The ²T terms of g¹³ with Coulomb repulsion on a sphere: a test of Hund's first rule by pair counting

13 electrons occupy the 18 states of one l = 4 shell, without spin–orbit coupling. With n_λ the number of pairs of orbital angular momentum λ,
H = 100 n₀ + 17 n₁ + 20 n₂ − 7 n₃ − n₄ − 17 n₅ − 6 n₆ − 18 n₇ + 20 n₈,
scaled and rounded from Coulomb repulsion on a sphere's surface, less its monopole part. Bound E, the lowest of the two ²T terms, and compare it with the term that Hund's rules pick.

Bounds are rounded outwards (lower ones down, upper ones up), the certificate's collected terms down, and the distance to Hund's term up. Gaps and percentages come from the printed numbers.

Hund's term ⁶N occurs once and contains the determinant with m = 4, …, −4 up and m = 4, 3, 2, 1 down. That has n₀ = 4/9, n₁ = 13/3, n₂ = 20/9, n₃ ≈ 10.62, n₄ = 4, n₅ ≈ 17.57, n₆ = 52/9, n₇ ≈ 25.48 and n₈ = 68/9, so, from the unrounded numbers, E(⁶N) ≈ −556.65.

Minimizing ⟨H⟩ over mean n_λ ≥ 0, under conditions that every state obeys, bounds E from below. Of the 78 pairs, spin 1/2 makes Y = n₁ + n₃ + n₅ + n₇ = S(S + 1)/2 + 3·13·11/8 = 54 triplets. L = 14 fixes X = 2 n₁ + 6 n₂ + 12 n₃ + 20 n₄ + 30 n₅ + 42 n₆ + 56 n₇ + 72 n₈ at 210 + 13·11·20 = 3070. So E ≥ −1079.0, at n₅ = 37, n₆ = 24 and n₇ = 17. The squares of the charge and spin multipoles of rank k ≤ 8 can't be negative: G_k = 13 + 2 Σ R_k n_λ ≥ 0 and G′_k = 39 + 2 (Σ_(λ odd) − 3 Σ_(λ even)) R_k n_λ ≥ 0, with the 6j symbol R_k = 9(−1)^λ{4 4 λ; 4 4 k}. The five holes form pairs too. In a channel of w = 2λ + 1 (singlet) or 3(2λ + 1) (triplet) states, reordering the operators counts h_λ = n_λ + w(1 − 2·13/18) ≥ 0 of them, so n₀ ≥ 4/9, n₁ ≥ 4, n₂ ≥ 20/9, n₃ ≥ 28/3, n₄ ≥ 4, n₅ ≥ 44/3, n₆ ≥ 52/9, n₇ ≥ 20 and n₈ ≥ 68/9. With v particles unpaired (the seniority), the quasi-spin Casimir gives n₀ = (13 − v)(7 − v)/36. Only v = 5 occurs here, so n₀ = 4/9.

Each step imposes the violated condition that raises the bound most. Only the closest runners-up are named, and bounds come from the unrounded minima.
1. G₂ = 13 + (1540 n₀ + 1309 n₁ + 883 n₂ + 334 n₃ − 230 n₄ − 665 n₅ − 791 n₆ − 392 n₇ + 784 n₈)/770 is −52.3 there. Imposing G₂ ≥ 0 gives E ≥ −714.7, at n₃ ≈ 15.87, n₄ ≈ 18.92, n₇ ≈ 38.13 and n₈ ≈ 5.08. In its place, n₈ ≥ 68/9 would give −873.9, n₁ ≥ 4 would give −947.4 and G′₆ (which was −24) would give −967.8.
2. G₄ = 13 + (2002 n₀ + 1001 n₁ − 299 n₂ − 949 n₃ − 467 n₄ + 581 n₅ + 721 n₆ − 784 n₇ + 196 n₈)/1001 is −39.7 there. Imposing G₄ ≥ 0 gives E ≥ −569.5, at n₁ ≈ 8.95, n₃ ≈ 13.19, n₆ ≈ 20.61, n₇ ≈ 31.86 and n₈ ≈ 3.39. In its place, n₅ ≥ 44/3 would give −608.4, G′₇ (which was −22) would give −659.4 and n₈ ≥ 68/9 would give −666.9.
3. Imposing n₀ ≥ 4/9 gives E ≥ −542.1, at n₀ = 4/9, n₁ ≈ 8.56, n₃ ≈ 13.10, n₆ ≈ 20.37, n₇ ≈ 32.33 and n₈ ≈ 3.19. In its place, n₅ ≥ 44/3 would give −552.1.
4. Imposing n₅ ≥ 44/3 gives E ≥ −524.7, at n₀ = 4/9, n₁ ≈ 0.393, n₃ ≈ 20.04, n₅ = 44/3, n₆ ≈ 12.19, n₇ ≈ 18.90 and n₈ ≈ 11.36. In its place, G₃ (which was −31) would give −530.0.
5. Imposing n₂ ≥ 20/9 gives E ≥ −521.2, at n₀ = 4/9, n₁ ≈ 0.941, n₂ = 20/9, n₃ ≈ 16.61, n₅ = 44/3, n₆ ≈ 11.35, n₇ ≈ 21.78 and n₈ ≈ 9.99. In its place, n₁ ≥ 4 would give −523.1.
6. Imposing n₁ ≥ 4 gives E ≥ −519.8, at n₀ = 4/9, n₁ = 4, n₂ = 20/9, n₃ ≈ 8.337, n₄ ≈ 6.550, n₅ = 44/3, n₆ ≈ 6.619, n₇ ≈ 26.997 and n₈ ≈ 8.164. In its place, n₄ ≥ 4 would give −520.3.
7. Imposing n₃ ≥ 28/3 gives E ≥ −513.2, at n₀ = 4/9, n₁ = 4, n₂ = 20/9, n₃ = 28/3, n₄ ≈ 4.79, n₅ = 44/3, n₆ ≈ 8.21, n₇ = 26 and n₈ ≈ 8.33. In its place, G₃ (which was −0.15) would give −519.6.
8. G₃ = 13 − (770 n₀ + 539 n₁ + 167 n₂ − 191 n₃ − 365 n₄ − 245 n₅ + 119 n₆ + 392 n₇ − 196 n₈)/385 is −0.72 there. Imposing G₃ ≥ 0 gives E ≥ −508.2, at n₀ = 4/9, n₁ = 4, n₂ = 20/9, n₃ = 28/3, n₄ ≈ 4.40, n₅ ≈ 15.28, n₆ ≈ 8.36, n₇ ≈ 25.39 and n₈ ≈ 8.58.
Now all 25 hold. For a certificate, subtract the conditions with rounded multipliers, collect terms, and give all 78 pairs the lowest coefficient:
H ≥ H − 5.0043 G₂ − 116.71 h₀ − 28.077 h₂ − 44.734 h₁ − 10.527 h₃ − 6.9538 G₃ + 14.364 (Y − 54) − 0.33582 (X − 3070)
≥ 491.308 − 12.811 n₀ − 12.814 n₁ − 12.815 n₂ − 12.814 n₃ − 12.815 n₄ − 12.814 n₅ − 12.815 n₆ − 12.815 n₇ − 12.815 n₈
≥ 491.308 − 78·12.815 ≥ −508.3. The unrounded certificate, which isn't printed, proves the stronger −508.2.

The best ²T vector in 5 determinants, with n_λ ≈ 0.44, 4.00, 2.22, 9.48, 4.20, 16.66, 7.29, 23.86, 9.84, gives E ≤ −473.3. Its excess of 35.0 over −508.3 comes from the certificate's terms (multiplier times value in the unrounded state), led by 6.9538·3.29 for G₃ (65%), 5.0043·2.08 for G₂ (30%) and 10.527·0.143 for h₃ (4%). The other 1% is rounding and smaller terms. The linear program (8 ms) leaves a gap of 42% of 83.4, that vector's distance to ⁶N. For O cubic in the fermion operators, O†O + OO† ≥ 0 has no three-body part. These T1 and T2 conditions (0.1 s) raise the bound to −491.6 (gap 22%).
So 65.0 ≤ E − E(⁶N) ≤ 83.4, with the lower bound from the run with T1 and T2, whose own certificate isn't printed. The ²T terms obey Hund's first rule, as is proved from step 3 on.

Lower and upper bounds on the lowest term of each of these types, measured from ⁶N:
term | how many | linear program | + T1, T2 | at most
²L | 13 | 40.3 | 51.4 | 69.6
²M | 10 | 38.6 | 50.5 | 72.1
²N | 9 | 36.7 | 51.4 | 70.4
²O | 6 | 35.3 | 52.8 | 75.6
²Q | 5 | 36.3 | 54.5 | 63.2
²R | 3 | 39.7 | 57.5 | 68.7
²T | 2 | 48.4 | 65.0 | 83.4
²U | 1 | 64.0 | 82.3 | 88.5
²V | 1 | 83.0 | 100.9 | 102.8